Free energy of the Ising antiferromagnet on the sodalite net with two types of bond

The infinite sodalite net has sites A to F in each cell (x,y,z). With a bare letter meaning cell 0, the bonds of type 1 are the translates of A–C, A–D(1,0,0), B–C(0,1,0), B–D, C–E, C–F(1,0,0), D–E(0,1,0) and D–F; those of type 2 are the translates of A–B, A–E(0,0,−1), B–F(0,0,−1) and E–F. Each site has a spin + or −, and δᵢⱼ is 1 for equal spins and 0 otherwise. The Boltzmann weight has a factor (1/2)^δᵢⱼ for each bond of type 1 and (3/5)^δᵢⱼ for each bond of type 2. Up to a shift of the energy's zero, that is H = −ΣJσᵢσⱼ with βJ₁ = −0.347 and βJ₂ = −0.255. Z sums these weights on a box of N sites with free boundaries. Bound p = lim (ln Z)/N, which is −βf per site.

Bounds are rounded outwards (lower ones down, upper ones up). Gaps and percentages come from the printed numbers.

Label sublattices by x + y + z mod 2, and give the states +, − independent probabilities (1/7, 6/7) on A₀, B₁, E₀ and F₁; (6/7, 1/7) on A₁, B₀, E₁ and F₀; (7/8, 1/8) on C₀ and D₁; (1/8, 7/8) on C₁ and D₀. By Gibbs–Bogoliubov, p is at least any state's entropy plus its mean log weight, here 0.3990 + (13/42) ln(1/2) + (8/49) ln(3/5), so p ≥ 0.1010.

Order the sites by z, then y, then x, then letter, and write the weight as a product of one factor W per site, which depends on that site and on a few earlier ones, its shield. Summing over the last site turns its W into a number R(shield), and so on backwards, so each site multiplies Z by between min R and max R. Moving a positive factor from some sites in one W to their translates in another leaves p unchanged, and can make R more even. Each site is numbered 0, and its shield 1, 2, … is the first k of its list, but always includes those before the semicolon, with which it interacts.
A: E(0,0,−1); B(0,−1,0), F(0,0,−1), D(0,−1,0), F(1,0,−1), A(−1,0,0), D(1,−1,0), C(−1,0,0), E(0,1,−1), E(1,0,−1)
B: A, F(0,0,−1); A(−1,0,0), C(−1,0,0), E(0,1,−1), D(0,−1,0), F(0,1,−1), B(−1,0,0), F(1,1,−1), B(0,−1,0)
C: A, B(0,−1,0); D(0,−1,0), D(1,−1,0), C(−1,0,0), B(1,−1,0), F(1,0,−1), B, A(−1,0,0), E(1,0,−1)
D: B, A(−1,0,0); C(−1,0,0), C, D(0,−1,0), B(−1,0,0), E(0,1,−1), F(0,1,−1), E(−1,1,−1), D(−1,0,0)
E: C, D(0,−1,0); D, C(−1,0,0), F(0,−1,0), E(−1,0,0), E(0,−1,0), E(−1,−1,0), D(1,−1,0), F(−1,0,0)
F: E, D, C(−1,0,0); E(−1,0,0), F(−1,0,0), F(0,−1,0), F(−1,−1,0), B, C, E(−1,−1,0)
Shield states are listed up to reversing all spins.

With nothing moved, only the sites that interact with site 0 matter.
A: W = (3/5)^δ₀₁, and R = 3/5 + 1 = 8/5 always.
B: W = (3/5)^(δ₀₁ + δ₀₂), so R(++) = 9/25 + 1 = 34/25, R(+−) = 2×3/5 = 6/5.
C: W = (1/2)^(δ₀₁ + δ₀₂), so R(++) = 1/4 + 1 = 5/4, R(+−) = 2×1/2 = 1.
D: W = (1/2)^(δ₀₁ + δ₀₂), so R(++) = 1/4 + 1 = 5/4, R(+−) = 2×1/2 = 1.
E: W = (1/2)^(δ₀₁ + δ₀₂), so R(++) = 1/4 + 1 = 5/4, R(+−) = 2×1/2 = 1.
F: W = (1/2)^(δ₀₂ + δ₀₃) · (3/5)^δ₀₁, so R(+++) = 3/20 + 1 = 23/20, R(++−) = R(+−+) = 3/10 + 1/2 = 4/5, R(+−−) = 3/5 + 1/4 = 17/20.
Hence 8/5 × 6/5 × 1 × 1 × 1 × 4/5 ≤ e^(6p) ≤ 8/5 × 34/25 × 5/4 × 5/4 × 5/4 × 23/20, and 0.071 ≤ p ≤ 0.265.

At k = 2, move factors from 1,2 of C to 0,2 of A.
A: W = (3/5)^δ₀₁ · (5/4)^δ₀₂, so R(++) = 3/4 + 1 = 7/4, R(+−) = 3/5 + 5/4 = 37/20.
B: W = (3/5)^(δ₀₁ + δ₀₂), so R(++) = 9/25 + 1 = 34/25, R(+−) = 2×3/5 = 6/5.
C: W = (1/2)^(δ₀₁ + δ₀₂) · (4/5)^δ₁₂, and R = 1/5 + 4/5 = 1 always.
D: W = (1/2)^(δ₀₁ + δ₀₂), so R(++) = 1/4 + 1 = 5/4, R(+−) = 2×1/2 = 1.
E: W = (1/2)^(δ₀₁ + δ₀₂), so R(++) = 1/4 + 1 = 5/4, R(+−) = 2×1/2 = 1.
F: W = (1/2)^(δ₀₂ + δ₀₃) · (3/5)^δ₀₁, so R(+++) = 3/20 + 1 = 23/20, R(++−) = R(+−+) = 3/10 + 1/2 = 4/5, R(+−−) = 3/5 + 1/4 = 17/20.
Hence 7/4 × 6/5 × 1 × 1 × 1 × 4/5 ≤ e^(6p) ≤ 37/20 × 34/25 × 1 × 5/4 × 5/4 × 23/20, and 0.086 ≤ p ≤ 0.252.

At k = 3, move factors from 1,2 of B to 0,3 of A; 1,2 of C to 0,2 of A; 2,3 of C to 1,0 of D; 1,2 of D to 0,3 of B; 1,2 of E to 0,3 of C and 2,3 of F to 0,3 of D.
A: W = (3/5)^δ₀₁ · (12/11)^δ₀₃ · (5/4)^δ₀₂, so R(+++) = 9/11 + 1 = 20/11, R(++−) = 3/4 + 12/11 = 81/44, R(+−+) = 36/55 + 5/4 = 419/220, R(+−−) = 3/5 + 15/11 = 108/55.
B: W = (3/5)^(δ₀₁ + δ₀₂) · (11/12)^δ₁₂ · (5/4)^δ₀₃, so R(+++) = 0.4125 + 0.9167 ≈ 1.329, R(++−) = 0.330 + 1.146 = 1.476, R(+−+) = R(+−−) = 0.750 + 0.600 = 1.350.
C: W = (1/2)^(δ₀₁ + δ₀₂) · (4/5)^(−δ₀₃ + δ₁₂) · (13/12)^δ₂₃, so R(+++) = 13/48 + 13/15 = 91/80, R(++−) = 1/5 + 1 = 6/5, R(+−+) = 5/8 + 1/2 = 9/8, R(+−−) = 13/24 + 65/96 = 39/32.
D: W = (1/2)^(δ₀₁ + δ₀₂) · (12/13)^δ₀₁ · (4/5)^δ₁₂ · (14/13)^δ₀₃, so R(+++) = 168/845 + 4/5 = 844/845, R(++−) = 12/65 + 56/65 = 68/65, R(+−+) = 84/169 + 1/2 = 337/338, R(+−−) = 6/13 + 7/13 = 1.
E: W = (1/2)^(δ₀₁ + δ₀₂) · (4/5)^δ₁₂, and R = 1/5 + 4/5 = 1 always.
F: W = (1/2)^(δ₀₂ + δ₀₃) · (3/5)^δ₀₁ · (13/14)^δ₂₃, so R(+++) = 39/280 + 13/14 = 299/280, R(++−) = R(+−+) = 3/10 + 1/2 = 4/5, R(+−−) = 39/70 + 13/56 = 221/280.
Hence, rounding outwards, 20/11 × 1.329 × 9/8 × 337/338 × 1 × 221/280 ≤ e^(6p) ≤ 108/55 × 1.476 × 39/32 × 68/65 × 1 × 299/280, and 0.126 ≤ p ≤ 0.229.

Next, arbitrary moved factors are optimized for each side separately, the lower one by a local search. The upper bound is then the Markov entropy decomposition, which replaces the entropy per site by that of a site given its shield. Gaps are relative to Δ = p − 0.0608, the gain over uniformly random states, which is 0.107 at the midpoint of the best bounds.
k | shield states | p ≥ | p ≤ | gap/Δ | time
1 | 13 | 0.071 | 0.265 | 181% | 0.08 s
2 | 14 | 0.086 | 0.252 | 155% | 0.08 s
3 | 24 | 0.132 | 0.206 | 69% | 0.09 s
4 | 48 | 0.144 | 0.190 | 43% | 0.1 s
6 | 192 | 0.156 | 0.181 | 23% | 0.2 s
8 | 768 | 0.160 | 0.176 | 15% | 0.4 s
10 | 3,072 | 0.162 | 0.173 | 10% | 3 s

The table's lower bounds first beat the product state's at k = 3. The Bethe approximation, 0.1608, lies 1.1% of Δ below the best lower bound. At k = 6, the upper bound is 0.265 with nothing moved, no better with one-site factors and 0.181 with pairs, as with all factors.

The local distribution that attains the k = 10 upper bound has, uncertified, ⟨δᵢⱼ⟩ = 0.289 on type 1 and ⟨δᵢⱼ⟩ = 0.331 on type 2, against 0.232 and 0.245 in the product state. With the weight (3/5)^(δᵢⱼ) changed to w^(δᵢⱼ), w = 9/20 gives p ≤ 0.119 and w = 4/5 gives p ≤ 0.246. As p is convex in ln w, with slope (2/3)⟨δᵢⱼ⟩ on type 2, chords to p ≥ 0.162 prove 0.22 ≤ ⟨δᵢⱼ⟩ ≤ 0.44, averaged over bonds of type 2.